H⁻ with a screening length of 2.5: a lower bound from the local energy, built term by term

Electrons 1 and 2 move around a fixed nucleus of charge 1. Their distances from it are a and b, and from each other u, and ∇ acts on the coordinates of both. A plasma screens each interaction over a length of 2.5. E is the ground-state energy. In atomic units
  H = −∇²/2 + V, with V = −exp(−0.4a)/a − exp(−0.4b)/b + exp(−0.4u)/u.
A large variational calculation gives E ≈ −0.211763 (computed). The task is to prove a lower bound without a basis set.

For x ≥ 0, 1 − 2x/(2 + x) ≤ exp(−x) ≤ 1 − 12x/(12 + 6x + x²). So for lower bounds V may be replaced by the smaller, rational
  V = −1/a − 1/b + 1/u − 2/(5 + u) + 30/(75 + 15a + a²) + 30/(75 + 15b + b²).
The configurations are |a − b| ≤ u ≤ a + b. The cosines of the triangle's angles at 1, 2 and the nucleus are c₁ = (a² + u² − b²)/(2au), c₂ = (b² + u² − a²)/(2bu) and c = (a² + b² − u²)/(2ab). The lowest state is unique and has no nodes, so it is a function of a, b and u that is symmetric in a and b. With Δ = ∇²,
  |∇a|² = 1, |∇b|² = 1, |∇u|² = 2, ∇a·∇b = 0, ∇a·∇u = c₁, ∇b·∇u = c₂, Δa = 2/a, Δb = 2/b, Δu = 4/u.

The local energy of φ = exp(−S) is
  W = Hφ/φ = V + ΔS/2 − |∇S|²/2.
For any state ψ of this form, integration by parts gives ⟨ψ|H − W|ψ⟩ = ∫|∇ψ − ψ∇φ/φ|²/2 ≥ 0, so E ≥ inf W (Barta's inequality). Here S must be finite inside the region. It may have cusps, but no kink across a surface, which would add a delta function to W. W is concave in the coefficients of S, so optimizing them is a convex problem with one constraint for each configuration, and only a few constraints are active. Adding a multiple of f to S changes W at the rate Δf/2 − ∇S·∇f. It can raise the best bound by at most its coefficient times the sum of these rates, weighted by the active constraints' Lagrange multipliers. Limits are for ε → 0⁺. Where W diverges, the constraint is that its leading coefficient is not negative, and the rates are those of that coefficient. The rates use the printed coefficients. Multipliers and optimized values are only computed. The multipliers add up to 1, apart from those where W diverges, and negligible ones are left out. “Proved” means that W ≥ the bound, with its denominators cleared, was verified rigorously for all configurations by Bernstein subdivision. Proved bounds are rounded down, and the gaps and their percentages come from the bounds and E as printed.

Start with S = α(a + b) + βu, for which
  W = (α − 1)/a + (α − 1)/b + (2β + 1)/u − α² − β² − αβc₁ − αβc₂ − 2/(5 + u) + 30/(75 + 15a + a²) + 30/(75 + 15b + b²).
With β = 0.02 and α = 1, E ≥ −1.05 is proved, which leaves a gap of 0.84 to the computed E.
At the optimum, the active constraints are:
  (1) a = 586, b = 586, u = 12 (1° apart as seen from the nucleus): multiplier 0.95
  (2) a = 250, b = 250, u = 500 (in line on opposite sides of the nucleus): multiplier 0.05
  (3) a = 2 + ε, b = ε, u = 2 (electron 2 at the nucleus, in line on the same side of the nucleus): εW → α − 1, multiplier 2
Constraint (1) lies on a = b, where
  W = −β²(4b² − u²)/(4b²) + 2(α − 1)/b + (2β + 1)/u − 2/(5 + u) + 60/(75 + 15b + b²) − (α + 0.5βu/b)².

Each new term comes from a scan of simple ones, with constants sized from the variational wave function. Every candidate in turn is added, with all the coefficients roughly optimized, and one is picked by how much of the gap it closes, with a penalty for a long Δf. The other candidates shown are sampled afterwards, favouring those that gain, but leaving out any that beat it or nearly tie. Pairs of the candidates shown are tried too, though some may be skipped. A pair is kept only if it looks clearly better than those tried that include the term picked and have no tiny coefficient. The search also tries dropping a term that it added earlier, or changing any constant in it. These tries are reported only when they are adopted.

Round 1. About 120 candidates are tried for a term γf, including these:
  f = ln(10 + a) + ln(10 + b), Δf = 2/(a(10 + a)) − 1/(10 + a)² + 2/(b(10 + b)) − 1/(10 + b)².
  f = (a − u)/(10 + a + u) + (b − u)/(10 + b + u).
  f = (a − u)/(3 + a + u) + (b − u)/(3 + b + u).
  f = b²/(a + u) + a²/(b + u), Δf = 6/(a + u) − 2b²/(a(a + u)²) − 4b²/(u(a + u)²) − 4bc₂/(a + u)² + 2b²(3 + 2c₁)/(a + u)³ + 6/(b + u) − 2a²/(b(b + u)²) − 4a²/(u(b + u)²) − 4ac₁/(b + u)² + 2a²(3 + 2c₂)/(b + u)³.
With all the coefficients optimized again:
  f | rates at (1), (2), (3) | weighted sum | best γ | bound
  ln(10 + a) + ln(10 + b) | −0.0034, −0.0078, 0.1 | 0.20 | 14 | −0.35
  (a − u)/(10 + a + u) + (b − u)/(10 + b + u) | −0.00084, 0.000040, 0.097 | 0.19 | no gain (meaning under about 1% of what is left to gain)
  (a − u)/(3 + a + u) + (b − u)/(3 + b + u) | −0.00082, 0.000016, 0.28 | 0.56 | no gain
  b²/(a + u) + a²/(b + u) | −2.2, −0.67, −1 | −4.1 | −0.11 | −0.75
Keep ln(10 + a) + ln(10 + b), so that S = α(a + b) + βu + γ(ln(10 + a) + ln(10 + b)).
With γ = 14, β = −0.02 and α = −0.35, E ≥ −0.349 is proved, which leaves a gap of 0.14.
At the optimum, the active constraints are:
  (1) a = 5.98, b = 0.65, u = 5.33 (in line on the same side of the nucleus): multiplier 0.52
  (2) a = 3.1, b = 1.1, u = 4.2 (in line on opposite sides of the nucleus): multiplier 0.45
  (3) a = 1/ε + 0.74, b = 0.74, u = 1/ε (electron 1 far away, in line on the same side of the nucleus): multiplier 0.03
Constraint (1) lies on a = b + ℓ, u = ℓ for some ℓ, where
  W = (α − 1)/b + (2β + 1)/ℓ + γ/(b(10 + b)) − γ/(2(10 + b)²) + γ/((10 + b + ℓ)(b + ℓ)) − γ/(2(10 + b + ℓ)²) − 2/(5 + ℓ) + 30/(75 + 15b + 15ℓ + b² + 2bℓ + ℓ²) + 30/(75 + 15b + b²) + (α − 1)/(b + ℓ) − (α + β + γ/(10 + b + ℓ))²/2 − (α − β + γ/(10 + b))²/2.

Round 2. About 120 candidates are tried for a term δf, including these:
  f = (a − b)²/(20 + u)², Δf = 4(a − b)/(a(20 + u)²) − 4(a − b)/(b(20 + u)²) + 4/(20 + u)² − 8(a − b)²/(u(20 + u)³) + 8(a − b)(c₂ − c₁)/(20 + u)³ + 12(a − b)²/(20 + u)⁴.
  f = (a − u)²/(3 + a + u) + (b − u)²/(3 + b + u).
  f = ab/(10 + a + b + u), Δf = 2a/(b(10 + a + b + u)) + 2b/(a(10 + a + b + u)) − 2a(2 + c₂)/(10 + a + b + u)² − 4ab/(u(10 + a + b + u)²) − 2b(2 + c₁)/(10 + a + b + u)² + 4ab(2 + c₁ + c₂)/(10 + a + b + u)³.
  f = (a − b)²/(2 + u), Δf = 4(a − b)/(a(2 + u)) − 4(a − b)/(b(2 + u)) + 4/(2 + u) − 4(a − b)²/(u(2 + u)²) + 4(a − b)(c₂ − c₁)/(2 + u)² + 4(a − b)²/(2 + u)³.
  f = b²/(a + u) + a²/(b + u).
  f = ln(50 + (a − b)²), Δf = 4(a − b)/(a(50 + (a − b)²)) − 4(a − b)/(b(50 + (a − b)²)) + 4/(50 + (a − b)²) − 8(a − b)²/(50 + (a − b)²)².
With all the coefficients optimized again:
  f | rates at (1), (2), (3) | weighted sum | best δ | bound
  (a − b)²/(20 + u)² | −0.017, 0.0014, 0 | −0.0082 | −5.0 | −0.323
  (a − u)²/(3 + a + u) + (b − u)²/(3 + b + u) | 0.37, −0.64, 0.21 | −0.089 | −0.035 | −0.344
  ab/(10 + a + b + u) | 0.13, −0.025, 0.19 | 0.062 | 0.22 | −0.335
  (a − b)²/(2 + u) | −1.7, 0.22, −1.4 | −0.83 | −0.055 | −0.317
  b²/(a + u) + a²/(b + u) | −1.9, 0.38, −0.98 | −0.85 | −0.14 | −0.309
  ln(50 + (a − b)²) | −0.11, 0.0024, 0 | −0.056 | −0.43 | −0.331
Keep b²/(a + u) + a²/(b + u), so that S = α(a + b) + βu + γ(ln(10 + a) + ln(10 + b)) + δ(b²/(a + u) + a²/(b + u)).
With δ = −0.14, γ = 7, β = −0.14 and α = 0.24, E ≥ −0.311 is proved, which leaves a gap of 0.099.
At the optimum, the active constraints are:
  (1) a = 5.5, b = 1.04, u = 5.39 (79° apart as seen from the nucleus): multiplier 0.92
  (2) a = 1.425, b = 0.325, u = 1.75 (in line on opposite sides of the nucleus): multiplier 0.08

Round 3. About 120 candidates are tried for a term ηf, including these:
  f = ln(5 + a²) + ln(5 + b²), Δf = 6/(5 + a²) − 4a²/(5 + a²)² + 6/(5 + b²) − 4b²/(5 + b²)².
  f = ln(2 + a − b + u) + ln(2 − a + b + u), Δf = 2/(a(2 + a − b + u)) − 2/(b(2 + a − b + u)) + 4/(u(2 + a − b + u)) − 2(2 + c₁ − c₂)/(2 + a − b + u)² − 2/(a(2 − a + b + u)) + 2/(b(2 − a + b + u)) + 4/(u(2 − a + b + u)) − 2(2 − c₁ + c₂)/(2 − a + b + u)².
  f = ln(10 + (a − b)²), Δf = 4(a − b)/(a(10 + (a − b)²)) − 4(a − b)/(b(10 + (a − b)²)) + 4/(10 + (a − b)²) − 8(a − b)²/(10 + (a − b)²)².
  f = ln(30 + a² + b²), Δf = 12/(30 + a² + b²) − 4a²/(30 + a² + b²)² − 4b²/(30 + a² + b²)².
With all the coefficients optimized again:
  f | rates at (1), (2) | weighted sum | best η | bound
  ln(5 + a²) + ln(5 + b²) | 0.016, 0.57 | 0.060 | 0.15 | −0.303
  ln(2 + a − b + u) + ln(2 − a + b + u) | −0.072, −0.21 | −0.083 | −0.20 | −0.300
  ln(10 + (a − b)²) | −0.096, −0.27 | −0.11 | −0.20 | −0.290
  ln(30 + a² + b²) | −0.026, 0.11 | −0.015 | −0.47 | −0.305
Keep ln(10 + (a − b)²), so that S = α(a + b) + βu + γ(ln(10 + a) + ln(10 + b)) + δ(b²/(a + u) + a²/(b + u)) + η ln(10 + (a − b)²).
With η = −0.2, δ = −0.09, γ = 8, β = −0.1 and α = 0.12, E ≥ −0.293 is proved, which leaves a gap of 0.081.

So far, S = 0.12(a + b) − 0.1u + 8(ln(10 + a) + ln(10 + b)) − 0.09(b²/(a + u) + a²/(b + u)) − 0.2 ln(10 + (a − b)²)
gives E ≥ −0.293. The gap is 9.7% of the first one. Optimized, all the terms give −0.290, and leaving out one that was added earlier would give:
  without ln(10 + a) + ln(10 + b): −0.75
  without b²/(a + u) + a²/(b + u): −0.339

The search went further. Those steps are left out, as each gained little or was not proved, but they did lead to a better bound. The best one proved is E ≥ −0.268, which leaves a gap of 0.056, and comes from
  S = 0.356(a + b) − 0.27u + 6(ln(10 + a) + ln(10 + b)) − 0.09(b²/(a + u) + a²/(b + u)) − 0.3 ln(10 + (a − b)²) + 0.2u²/(5 + u) − 2ab/(5 + a + b)² − 1.7 ln(100 + a² + b²).